Bottom of the lowest band, from local energies, in a hexagonal lattice with space group P6̄c2

A particle in the infinite continuum has H = −∇² + V, where

V = 0.6 C₁ − 0.4 C₂ + 0.4 C₃
C₁ = cos x + cos y + cos(x − y)
C₂ = sin x − sin y − sin(x − y)
C₃ = [sin(2x − y) − sin(x − 2y) − sin(x + y)] sin z

The coordinates are the phases bᵢ·r of the cell's reciprocal basis, so ∇² = ∂x² + ∂x∂y + ∂y² + 0.5∂z², with energies in units of ħ²b₁²/2m. Reciprocal vectors G = (h, j, l) have integer entries, and |G|² = h² + hj + j² + 0.5l². Bound the least energy E₀, which is measured from V's mean.

Bounds are rounded outwards (lower ones down, upper ones up). Percentages come from the printed numbers.

Term by term V ≥ −(0.6×3 + 0.4×3 + 0.4×3) = −4.2, and subdividing the cell proves V ≥ v = −1.94. To improve on E₀ ≥ −1.94, write H = (∇ + ∇S)†·(∇ + ∇S) + ε, with S real and periodic. Here ε = V + ∇²S − |∇S|² is the local energy of exp(−S). The first term is nonnegative and annihilates exp(−S), so min ε ≤ E₀ ≤ max ε (Barta).

Build S from C₁, C₂ and C₃. Each symmetrized wave C below has −∇²C = tC, so its coefficient in ∇Cᵢ·∇Cⱼ is that in CᵢCⱼ times (tᵢ + tⱼ − t)/2.

wave | t | size at most
C₁ | 1 | 3
C₂ | 1 | 3
C₃ | 3.5 | 3
C₄ = cos 2z | 2 | 1
C₅ = cos(2x − y) + cos(x − 2y) + cos(x + y) | 3 | 3
C₆ = cos 2x + cos 2y + cos(2x − 2y) | 4 | 3
C₇ = sin 2x − sin 2y − sin(2x − 2y) | 4 | 3
C₈ = [cos(2x − y) + cos(x − 2y) + cos(x + y)] cos 2z | 5 | 3
C₉ = [sin(3x − 2y) + sin(3x − y) − sin(2x − 3y) − sin(2x + y) − sin(x − 3y) − sin(x + 2y)] sin z | 7.5 | 6
C₁₀ = [cos(3x − 2y) − cos(3x − y) − cos(2x − 3y) + cos(2x + y) + cos(x − 3y) − cos(x + 2y)] sin z | 7.5 | 6
C₁₁ = cos 3x + cos 3y + cos(3x − 3y) | 9 | 3
C₁₂ = [cos 3x + cos 3y + cos(3x − 3y)] cos 2z | 11 | 3
C₁₃ = cos(4x − 2y) + cos(2x − 4y) + cos(2x + 2y) | 12 | 3
C₁₄ = [cos(4x − 2y) + cos(2x − 4y) + cos(2x + 2y)] cos 2z | 14 | 3

C₁² = 3/2 + C₁ + C₅ + (1/2) C₆, so |∇C₁|² = 3/2 + (1/2) C₁ − (1/2) C₅ − (1/2) C₆
C₁C₂ = −C₂ + (1/2) C₇, so ∇C₁·∇C₂ = −(1/2) C₂ − (1/2) C₇
C₁C₃ = (1/2) C₉, so ∇C₁·∇C₃ = −(3/4) C₉
C₂² = 3/2 − C₁ + C₅ − (1/2) C₆, so |∇C₂|² = 3/2 − (1/2) C₁ − (1/2) C₅ + (1/2) C₆
C₂C₃ = (1/2) C₁₀, so ∇C₂·∇C₃ = −(3/4) C₁₀
C₃² = 3/4 − (3/4) C₄ − (1/2) C₅ + (1/2) C₈ + (1/2) C₁₁ − (1/2) C₁₂ − (1/4) C₁₃ + (1/4) C₁₄, so |∇C₃|² = 21/8 − (15/8) C₄ − C₅ + (1/2) C₈ − (1/2) C₁₁ + C₁₂ + (5/8) C₁₃ − (7/8) C₁₄

For S = s₁C₁ + s₂C₂ + s₃C₃, ε has mean −1.5 s₁² − 1.5 s₂² − 2.625 s₃², and its terms include C₁ times 0.6 − s₁ − 0.5 s₁² + 0.5 s₂², C₂ times −0.4 − s₂ + s₁s₂ and C₃ times 0.4 − 3.5 s₃.

The coefficients 0.6, −0.4 and 4/35 would make ∇²S cancel V. Tuned for a term-by-term estimate, S = 0.17 C₁ − 0.16 C₂ + 0.11 C₃ gives
ε = −0.1135125 + 0.42835 C₁ − 0.2672 C₂ + 0.015 C₃ + 0.0226875 C₄ + 0.03935 C₅ + 0.00165 C₆ − 0.0272 C₇ − 0.00605 C₈ + 0.02805 C₉ − 0.0264 C₁₀ + 0.00605 C₁₁ − 0.0121 C₁₂ − 0.0075625 C₁₃ + 0.0105875 C₁₄.
The waves add up to at most 2.8127 in size, so E₀ ≥ −2.927, which is no better than v.

Tuned for the true minimum, S = 0.27 C₁ − 0.29 C₂ + 0.07 C₃ gives
ε = −0.2483625 + 0.3356 C₁ − 0.1883 C₂ + 0.155 C₃ + 0.0091875 C₄ + 0.0834 C₅ − 0.0056 C₆ − 0.0783 C₇ − 0.00245 C₈ + 0.02835 C₉ − 0.03045 C₁₀ + 0.00245 C₁₁ − 0.0049 C₁₂ − 0.0030625 C₁₃ + 0.0042875 C₁₄.
At (π, 3π/2, π/2), ε ≈ −0.878, and subdivision proves −0.887 ≤ ε ≤ 1.00 everywhere.

Since min ε is concave in S, it can be maximized numerically, and then proved by subdivision. The listed waves join S in order of their terms' sizes in the last ε above. The shortfall is measured from the upper end of −0.7215 ≤ E₀ ≤ −0.7214, which Ritz's method and a Schur complement give in 569 fully symmetric functions (the ground state is positive, so it has that symmetry).

waves in S | rounded coefficients of C₁, C₂, C₃ | E₀ ≥ | relative shortfall | time
C₁, C₂ and C₃ | 0.27, −0.29, 0.070 | −0.887 | 23% | 0.6 s
+ C₅, C₇ | 0.34, −0.36, 0.075 | −0.821 | 14% | 1.8 s
+ C₆, C₉, C₁₀ | 0.34, −0.37, 0.091 | −0.796 | 10% | 2.7 s
+ C₄, C₈, C₁₁, C₁₂, C₁₃, C₁₄ | 0.36, −0.40, 0.093 | −0.758 | 5.1% | 0.8 s
+ 14 more from the previous row's ε | 0.42, −0.45, 0.10 | −0.734 | 1.7% | 1.4 s

Second-order perturbation theory gives −0.6²×(3/2)/1 − 0.4²×(3/2)/1 − 0.4²×(3/4)/3.5 ≈ −0.8143, which is provably too low, by about 13% of |E₀|.

Scale V by λ, and compare the first row's bound and relative shortfall with those of the Schur complement on the 8 functions of least t, which lowers λV among the rest to a floor proved afresh for each λ. Barta's bounds use the unrounded coefficients.

λ | E₀ at most | floor of λV | rounded coefficients in S | Barta | Schur
0.25 | −0.052058 | −0.485 | 0.12, −0.11, 0.025 | −0.0913 (75%) | −0.052076 (0.035%)
1 | −0.7214 | −1.94 | 0.27, −0.29, 0.070 | −0.887 (23%) | −0.735 (1.9%)
4 | −5.14 | −7.76 | 0.57, −0.65, 0.17 | −5.34 (3.9%) | −6.39 (24%)
16 | −25.64 | −31.1 | 1.2, −1.4, 0.36 | −25.85 (0.82%) | −35.2 (37%)

Barta's bound is the higher only at λ = 4 and 16.